The Hartree–Fock weight in CBr⁺, from energy moments

CBr⁺ has a bond of 1.70 Å, with z pointing from C to Br. Ĥ is the Coulomb Hamiltonian of 10 electrons (30 more are frozen) in 8 orbitals: 8σ² 9σ² 10σ² 4π⁴ of Hartree–Fock (RHF) in cc-pVTZ, and the 3 virtual combinations closest to the STO-3G space. Its rounded integrals define a finite-basis problem, not the continuum one. Energies are in mEh, with totals counted from E(RHF) = −2609.873 Eh. The Fock levels are 8σ −1459 (69% on Br), 9σ −1066 (56% on Br), 10σ −793 (74% on C), 4π −788 (84% on Br), 5π −208 (84% on C) and 11σ 76 (51% on C). Percentages are uncertified weights of orbitals on atoms and, below, of vectors in excitations i → a of the RHF determinant (only the largest are listed).

ψ is the lowest of 328 ¹A₁ states (in C₂v), with energy E₀. Bound w = |⟨Φ|ψ⟩|², for the RHF determinant Φ, from its Lanczos coefficients a_k (diagonal) and b_k, which encode its energy moments, and a sharp floor under the second level. Bounds are rounded outwards. Widths are taken from the printed bounds; other table entries, intermediate steps and diagnostics use unrounded values.

As exceptions, (V/D)², the share of the variance and the share of the slack come from the printed numbers.

The second ¹A₁ level (85% 4π → 5π), rounded down, is β = 136. A verified Cholesky factorization of Ĥ − β plus a rank-one term proves that only ψ lies below it (this step needs the whole matrix, and is not timed below). So w is Φ's whole weight below 136. These are the heaviest excitations in ψ, each with the norm V and mean energy D of its part of ĤΦ, and the first-order weight (V/D)² (all uncertified):
excitation | coupling V | energy D | (V/D)² | weight in ψ
4π² → 5π² | 155 | 1078 | 0.021 | 0.025
10σ 4π → 5π 11σ | 152 | 1001 | 0.023 | 0.015
10σ² → 5π² | 65 | 439 | 0.022 | 0.012
4π → 5π | 0 | – | 0 | 0.012
9σ 10σ → 5π² | 72 | 863 | 0.0070 | 0.010

Their V² make up 50% of the variance, b₁² = 334.99². With a₁ = 0, Cantelli's inequality gives w ≥ 136²/(136² + 334.99²) ≈ 0.141. Next, a₂ = 1474.28, so the Ritz values are 737.14 ∓ √(737.14² + 334.99²) = −72.55 and 1546.83. As E₀ is below the first, averaging (Ĥ − 1546.83)² in Φ gives w ≤ (334.99² + 1546.83²)/1619.38² ≈ 0.956 (Gauss). For the other side, the pivots of the Lanczos matrix minus β start from d₁ = −136, with d₂ = 1474.28 − 136 + 334.99²/136 = 2163.4. Closing the chain with a* = β + b₂²/d₂ = 136 + 831.55²/2163.4 = 455.6 makes β an eigenvalue, with the levels −189.5, 136 and 1983.5 (Gauss–Radau) and the lowest eigenvector (1, −0.5658, 0.7293). No spectrum with these moments has less weight below β (Chebyshev–Markov–Stieltjes), so w ≥ 1/(1 + 0.5658² + 0.7293²) ≈ 0.539.

Repeating this for 10 steps (0.5 ms to find a_k and b_k), the lowest levels also enclose E₀ (Lehmann, Ritz). The last column uses the uncertified w = 0.8979:
k | a_k | b_k | d_k | a* | E₀ ≥ | E₀ ≤ | w ≥ | w ≤ | width/(1 − w)
1 | 0 | 335 | −136 | −689 | −825.2 | 0 | 0.141 | 1 | 8.4
2 | 1474 | 832 | 2163 | 456 | −189.6 | −72.5 | 0.539 | 0.956 | 4.1
3 | 2683 | 1491 | 2227 | 1134 | −121.2 | −85.6 | 0.748 | 0.934 | 1.8
4 | 3460 | 1799 | 2326 | 1528 | −104.2 | −90.3 | 0.832 | 0.922 | 0.88
5 | 3688 | 1890 | 2160 | 1789 | −98.9 | −92.5 | 0.865 | 0.913 | 0.47
6 | 3968 | 2064 | 2179 | 2090 | −96.9 | −93.7 | 0.880 | 0.908 | 0.27
7 | 4302 | 1679 | 2212 | 1410 | −95.8 | −94.3 | 0.889 | 0.903 | 0.14
8 | 2706 | 1273 | 1296 | 1387 | −95.35 | −94.76 | 0.8934 | 0.9001 | 0.066
9 | 3732 | 2063 | 2344 | 1951 | −95.17 | −94.88 | 0.8954 | 0.8991 | 0.036
10 | 4120 | 1663 | 2170 | 1410 | −95.07 | −94.94 | 0.8966 | 0.8984 | 0.018

At k = 3, 81% of the slack is in the lower bound, whose spectrum puts 0.21 at 136. The true second level has no weight, and the heaviest excited levels have 0.024 at 234 (67% 4π → 5π), 0.0092 at 369 (91% 10σ² → 5π²) and 0.011 at 736 (42% 9σ → 11σ), uncertified. Lowering β to 21 or −49 would leave w ≥ 0.465 or 0.080. Knowing E₀ = −94.98 would give Eckart's w ≥ 136/230.98 ≈ 0.588, and Gordon's w ≤ 1/(1 + (94.98/334.99)²) ≈ 0.926, and then [0.839, 0.911] at k = 2, [0.877, 0.905] at k = 3 and [0.888, 0.902] at k = 4.

Varying C–Br, with new orbitals each time:
C–Br | b₁ | a₂ | b₂ | β | w ≥ (Cantelli) | w at k = 2 | w later | heaviest excitation
1.50 Å | 344 | 1700 | 866 | 225 | 0.299 | [0.711, 0.964] | [0.9195, 0.9241] at k = 7 | 2.3% 4π² → 5π²
1.70 Å | 335 | 1474 | 832 | 136 | 0.141 | [0.539, 0.956] | [0.8954, 0.8991] at k = 9 | 2.5% 4π² → 5π²
2.00 Å | 315 | 1163 | 735 | 27 | 0.007 | [0.213, 0.940] | [0.8218, 0.8265] at k = 12 | 4.4% 4π → 5π
2.30 Å | 281 | 899 | 544 | −50 | none | [0.017, 0.924] | [0.6518, 0.6545] at k = 16 | 13% 4π → 5π
2.70 Å | 253 | 781 | 427 | −103 | none | [0, 0.920] | [0.316, 0.338] at k = 20 | 29% 10σ 4π → 11σ 5π

So w falls at each step from 1.50 Å to 2.70 Å.